A two-dimensional acceptor with heavy–light hole mixing

In effective atomic units H = ½p² + 0.3[(p_x² − p_y²)σ_x + 2p_xp_yσ_y] − 1/r, with Pauli matrices σ for the two hole subbands. Enclose E, the lowest level with F_z = L_z + σ_z = 1, in the 2D continuum.

Bounds are rounded outwards (lower ones down, upper ones up), and each ε up to which W ≥ 0 is proved is rounded down. Gaps and percentages come from the printed numbers.

The bands' inverse masses are 0.4 and 1.6. The kinetic energy is ½p·Gp for a 4×4 matrix G, whose symmetric choice has eigenvalues −0.2, 1 (×2) and 2.2. The momenta commute, so 0.6iε_abσ_z can be added to G_ab for free, which makes them 0.4 (×3) and 2.8.

The kinetic energy is at least 0.2p², and the sector's lowest Coulomb level has n = 1/2, so E ≥ −1/(2·0.4·0.5²) ≥ −5.000. From above, the trial function e^(−λr) with n, m, spin = 1/2, 0, ↑ has ⟨H⟩ = 0.5λ² − 2λ, and λ = 2 gives E ≤ −2.

To prove E ≥ ε, show that H − ε has no negative eigenvalue. For a share t of the kinetic energy, write H − ε = [t(p² + λ²)/2 − 1/r] + W. The bracket is diagonal in the Sturmians, which are Coulomb functions with the common exponent λ and ⟨1/r⟩ = 1. Its entries are tλn − 1, with n = radial nodes + |m| + ½, so only the first few are negative. W is a sum of squares ‖Xψ‖². Projecting each Xψ on a few Sturmians can only lower it, and leaves a finite matrix (Bazley–Fox).

Take t = 0.39, λ = 4 and ε = −3.121, so that W = ½p·(G − 0.39)p + 0.001. Drop the last term, which is positive. Let c₁ to c₁₀ be ψ's coefficients on (n, m, spin) = (1/2, 0, ↑), (3/2, 0, ↑), (5/2, 0, ↑), (5/2, 2, ↓), (7/2, 0, ↑), (7/2, 2, ↓), (9/2, 0, ↑), (9/2, 2, ↓), (11/2, 0, ↑), (11/2, 2, ↓). The bracket is nonnegative on all others, and on these it gives
  −0.22c₁² + 1.34c₂² + 2.9c₃² + 2.9c₄² + 4.46c₅² + 4.46c₆² + 6.02c₇² + 6.02c₈² + 7.58c₉² + 7.58c₁₀².
Projected on n ≤ 9/2, the term in p·(G − t)p adds
  0.5693(c₁ + (6/7)c₂ − (5/14)c₃ − 2.151c₄ − (1/2)c₅ − (15√30/61)c₆ − (9/14)c₇ − 0.9998c₈ − (5/14)c₉ − 0.5091c₁₀)²
  + 1.046(c₂ + (3/4)c₃ + (15√6/122)c₄ − (7/12)c₅ − 1.571c₆ − (3/4)c₇ − 1.166c₈ − (5/12)c₉ − 0.5939c₁₀)²
  + 1.373(c₃ + (10√6/61)c₄ + (5/9)c₅ + 0.2993c₆ − c₇ − (30√10/61)c₈ − (5/9)c₉ − 0.7919c₁₀)²
  + 0.09829(c₄ + 0.4228c₆ − 0.06333c₈ − 0.03225c₁₀)²
  + 1.356(c₅ + (6√30/61)c₆ − c₉ − (6√210/61)c₁₀)²
  + 0.1125(c₆ + 0.4609c₈ − 0.07626c₁₀)²
  + 0.1108(c₈ + (√21/7)c₁₀)²
  + 0.05934(c₁₀)².
The sum has the diagonal 0.349, 2.80, 4.93, 5.95, 6.74, 8.72, 8.22, 11.5, 9.61, 11.8. Eliminating c₁₀ down to c₁ gives the pivots 11.8, 8.90, 10.6, 7.10, 8.23, 5.68, 5.70, 3.78, 1.95, 0.027. With no negative pivots, E ≥ −3.121.

Now every square is projected on n ≤ N + 1. The upper bound is Rayleigh–Ritz's on n ≤ N, with its own λ, and both are checked in interval arithmetic.
N | functions | λ | t | lower | upper | gap/binding | seconds, given λ
1/2 | 1 | 4 | 0.395 | −3.18 | −2.00 | 0.41 | 0.05
3/2 | 2 | 4 | 0.38 | −3.14 | −2.00 | 0.40 | 0.06
5/2 | 4 | 4 | 0.37 | −3.02 | −2.77 | 0.087 | 0.05
9/2 | 8 | 4 | 0.36 | −2.954 | −2.854 | 0.035 | 0.06
13/2 | 12 | 4 | 0.36 | −2.925 | −2.873 | 0.018 | 0.05
19/2 | 18 | 4 | 0.36 | −2.906 | −2.8795 | 0.0092 | 0.06
27/2 | 26 | 4 | 0.36 | −2.896 | −2.8824 | 0.0047 | 0.06
39/2 | 38 | 4 | 0.36 | −2.8901 | −2.88354 | 0.0023 | 0.06
55/2 | 54 | 4 | 0.36 | −2.8872 | −2.88382 | 0.0012 | 0.06
79/2 | 78 | 4 | 0.36 | −2.8856 | −2.88391 | 5.9e-4 | 0.08
111/2 | 110 | 4 | 0.36 | −2.88481 | −2.88394 | 3.0e-4 | 0.1
159/2 | 158 | 4 | 0.36 | −2.88438 | −2.88395 | 1.5e-4 | 0.2
The binding energy obeys 2.88395 ≤ −E ≤ 2.88438, and relative gaps use its lower end. The earlier lower bounds fall short of the best upper one by 73% (heaviest mass) and 8.2% (the worked projection).

At N = 159/2 and λ = 4, a small t leaves more Sturmians with tλn < 1, and a large t makes W ≥ 0 fail sooner:
t | 1/(tλ) | W ≥ 0 is proved up to ε = | lower
0.04 | 6.25 | −0.320 | −2.8933
0.09 | 2.78 | −0.720 | −2.8876
0.2 | 1.25 | −1.600 | −2.8853
0.36 | 0.694 | −2.880 | −2.88438
0.37 | 0.676 | −2.960 | −2.9601

The best Ritz function's moments (uncertified), with the first trial's in brackets, are ⟨1/r⟩ ≈ 5.77 (4.00), ⟨r⟩ ≈ 0.373 (0.500), ⟨p²⟩ ≈ 11.2 (4.00) and ⟨σ_z⟩ ≈ 0.782 (1.00). The weights of abs(m) = 0 and 2 are 0.8910 and 0.1090.

Other levels, bounded the same way:
sector | level | lower | upper | level − E ≥ | ≤
F_z = 2 | 1 | −0.3485 | −0.3484 | 2.5354 | 2.5360
F_z = 3 | 1 | −0.1352 | −0.1351 | 2.7487 | 2.7493

Varying a factor on the mixing:
factor | binding at least | at most
0.3 | 2.0536 | 2.0538
0.6 | 2.2373 | 2.2377
0.9 | 2.6499 | 2.6504
1 | 2.8839 | 2.8844